Exactly solvable pieces for the spin-1/2 Heisenberg model on the anisotropic triangular lattice, J = (1, 1/4)

Spins 1/2 sit on the infinite anisotropic triangular lattice. Its 2D cell has one site (A), and A(0,1) is A shifted by (0,1) cells. Each cell's three bonds form two symmetry classes:
class 1, J₁ = 1: A–A(0,1), A–A(1,−1) (making a connected net)
class 2, J₂ = 1/4: A–A(1,0) (making chains)
H = Σ J Sᵢ·Sⱼ counts each bond once, with ħ = 1. Bound the ground-state energy per site, e.

Decimal bounds are rounded outwards (lower ones down, upper ones up). Gaps and percentages come from the printed numbers.

Let cₖ be the mean of ⟨S·S⟩ over class k. The classes have 2 and 1 bonds per site, so e = 2c₁ + (1/4)c₂. An operator inequality on a small piece, averaged over its symmetry copies, constrains c₁ and c₂ in any state. Minimizing e under such constraints gives a lower bound. A piece's sites are numbered as listed, and a sum of spins shares its letter with its quantum number.

Single bonds allow −3/4 ≤ c₁, c₂ ≤ 1/4, so e ≥ −27/16, with the optimum c = (−3/4, −3/4).

Stars.
(a) On the four-arm star {A, A(0,1), A(0,−1), A(1,−1), A(−1,1)}, K = S₂+S₃+S₄+S₅ and T = S₁+K give S₁·K = (1/2)T(T+1) − (1/2)K(K+1) − 3/8, with minimum −3/2 at (K, T) = (2, 3/2) (next −1 at (1, 1/2), then 0 at (0, 1/2)). Its four bonds of class 1 give 4c₁ ≥ −3/2, which the last optimum's −3 violates.
(b) On the six-arm star {A, A(1,0), A(−1,0), A(0,1), A(0,−1), A(1,−1), A(−1,1)}, K = S₂+…+S₇ and T = S₁+K give S₁·K = (1/2)T(T+1) − (1/2)K(K+1) − 3/8, with minimum −2 at (K, T) = (3, 5/2) (next −3/2 at (2, 3/2), then −1 at (1, 1/2)). Its bonds 1–4, 1–5, 1–6, 1–7 (class 1) and 1–2, 1–3 (class 2) give 4c₁ + 2c₂ ≥ −2, which the last optimum's −9/2 violates.
By (a) and (b), e = (3/8)(4c₁) + (1/8)(4c₁ + 2c₂) ≥ −9/16 − 1/4 = −13/16, now at c = (−3/8, −1/4).

Simplices.
(c) On the triangle {A, A(1,0), A(0,1)}, T = S₁+S₂+S₃ gives S₁·S₂ + S₁·S₃ + S₂·S₃ = (1/2)T(T+1) − 9/8, with minimum −3/4 at T = 1/2 (next 3/4 at 3/2). Its bonds 1–3, 2–3 (class 1) and 1–2 (class 2) give 2c₁ + c₂ ≥ −3/4, which the last optimum's −1 violates.
By (a) and (c), e = (3/8)(4c₁) + (1/4)(2c₁ + c₂) ≥ −9/16 − 3/16 = −3/4, now at c = (−3/8, 0).

Complete multipartite pieces.
(d) On the square {A, A(1,0), A(0,1), A(1,−1)} (opposite corners first), K = S₁+S₂, L = S₃+S₄ and T = K+L give K·L = (1/2)T(T+1) − (1/2)L(L+1) − (1/2)K(K+1), with minimum −2 at (K, L, T) = (1, 1, 0) (next −1 at (1, 1, 1)). Its four bonds of class 1 give 4c₁ ≥ −2, which the last optimum's −3/2 satisfies.
They gain nothing, as c = (−3/8, 0) still satisfies both inequalities kept for these pieces. The other is 2c₁ + 2c₂ ≥ −2, from equal weights on the square {A, A(0,1), A(1,0), A(−1,1)} (opposite corners first).

Pieces with weighted inner bonds.
(e) On the bow tie {A, A(0,1), A(−1,1), A(0,−1), A(1,−1)}, K = S₂+S₃, L = S₄+S₅, M = K+L and T = S₁+M give 2S₁·M + S₄·S₅ + S₂·S₃ = T(T+1) − M(M+1) + (1/2)L(L+1) + (1/2)K(K+1) − 9/4, with minimum −5/2 at (K, L, M, T) = (0, 1, 1, 1/2) and (1, 1, 2, 3/2) (next −3/2 at (0, 0, 0, 1/2) and (1, 1, 1, 1/2)), up to swapping like groups of sites. Its bonds 1–2, 1–3, 1–4, 1–5 (class 1) and 2–3, 4–5 (class 2), counted with their weights, give 8c₁ + 2c₂ ≥ −5/2, which the last optimum's −3 violates.
By (a) and (e), e = (1/4)(4c₁) + (1/8)(8c₁ + 2c₂) ≥ −3/8 − 5/16 = −11/16, now at c = (−3/8, 1/4).

Trial states give upper bounds.
Put A up, reversing with each step along the second axis. Then 2 of 2 and 0 of 1 bonds are antiparallel, so c = (−1/4, 1/4) and e ≤ −7/16 = −0.4375.
On each antiparallel bond, with i up and j down, now apply exp(−2iθ SˣᵢSʸⱼ), and write s = sin θ, u = cos θ. These gates commute, and a partner of spin S shortens a site's mean spin by u^(2S). Summing 2S over a site's partners gives m = 4. With g = uᵐ⁻¹, a gated bond's ⟨S·S⟩ is multiplied by gᵢgⱼ + s(gᵢ + gⱼ), and any other's by u^(2S) for each partner that its ends don't share:
  c₁ = −(1/4)u⁶ − (1/2)su³
  c₂ = (1/4)u⁴
At s = 0.28, c ≈ (−0.31955, 0.21234) and e ≤ −0.5860.
Or isolate the braced square {A(0,1), A(1,−1), A, A(1,0)}, repeated by (2,−2) and (1,1). Rotation-averaged ground states make all other bonds vanish. On {A(0,1), A(1,−1), A, A(1,0)}, K = S₁+S₂, L = S₃+S₄ and T = K+L give K·L + (1/4)S₃·S₄ = (1/2)T(T+1) − (3/8)L(L+1) − (1/2)K(K+1) − 3/16, with minimum −31/16 at (K, L, T) = (1, 1, 0). So e ≤ (−31/16)/4 = −31/64 < −0.4843.

Each row keeps the pieces above it, except in the last column. Gaps run from the exact fractions above to the −0.5860 of the gated state, relative to its magnitude.
pieces added | inequalities kept for these pieces (the strongest for each left side) | e ≥ | gap | e ≥ from these and single bonds
single bonds | 4 | −1.6875 | 188% | −1.6875
stars | 6 | −0.8125 | 39% | −0.8125
simplices | 1 | −0.7500 | 28% | −0.9375
complete multipartite pieces | 2 | −0.7500 | 28% | −1.1250
pieces with weighted inner bonds | 25 | −0.6875 | 17% | −0.6875
The last column also rests on:
  for simplices, e = (3/4)(−c₂) + (2c₁ + c₂) ≥ −3/16 − 3/4 = −15/16
  for complete multipartite pieces, e = (7/16)(4c₁) + (1/8)(2c₁ + 2c₂) ≥ −7/8 − 1/4 = −9/8
  for pieces with weighted inner bonds, e = (1/4)(−c₂) + (1/4)(8c₁ + 2c₂) ≥ −1/16 − 5/8 = −11/16
Of the inequalities kept in all rows together, 28 aren't printed above, as no bound in the table needs them.

So −0.6875 ≤ e ≤ −0.5860. The gated state leaves slack 0.2218 in (a) and 0.3683 in (e). Multiplied by 1/4 and 1/8, that is 55% and 45% of the gap of 0.1015. With e ≤ −0.5860, single bonds and the lettered inequalities force −0.375 ≤ c₁ ≤ −0.273; c₂ ≥ −0.156. Separable pairs have c₁ ≥ −1/4, so there are entangled bonds in class 1.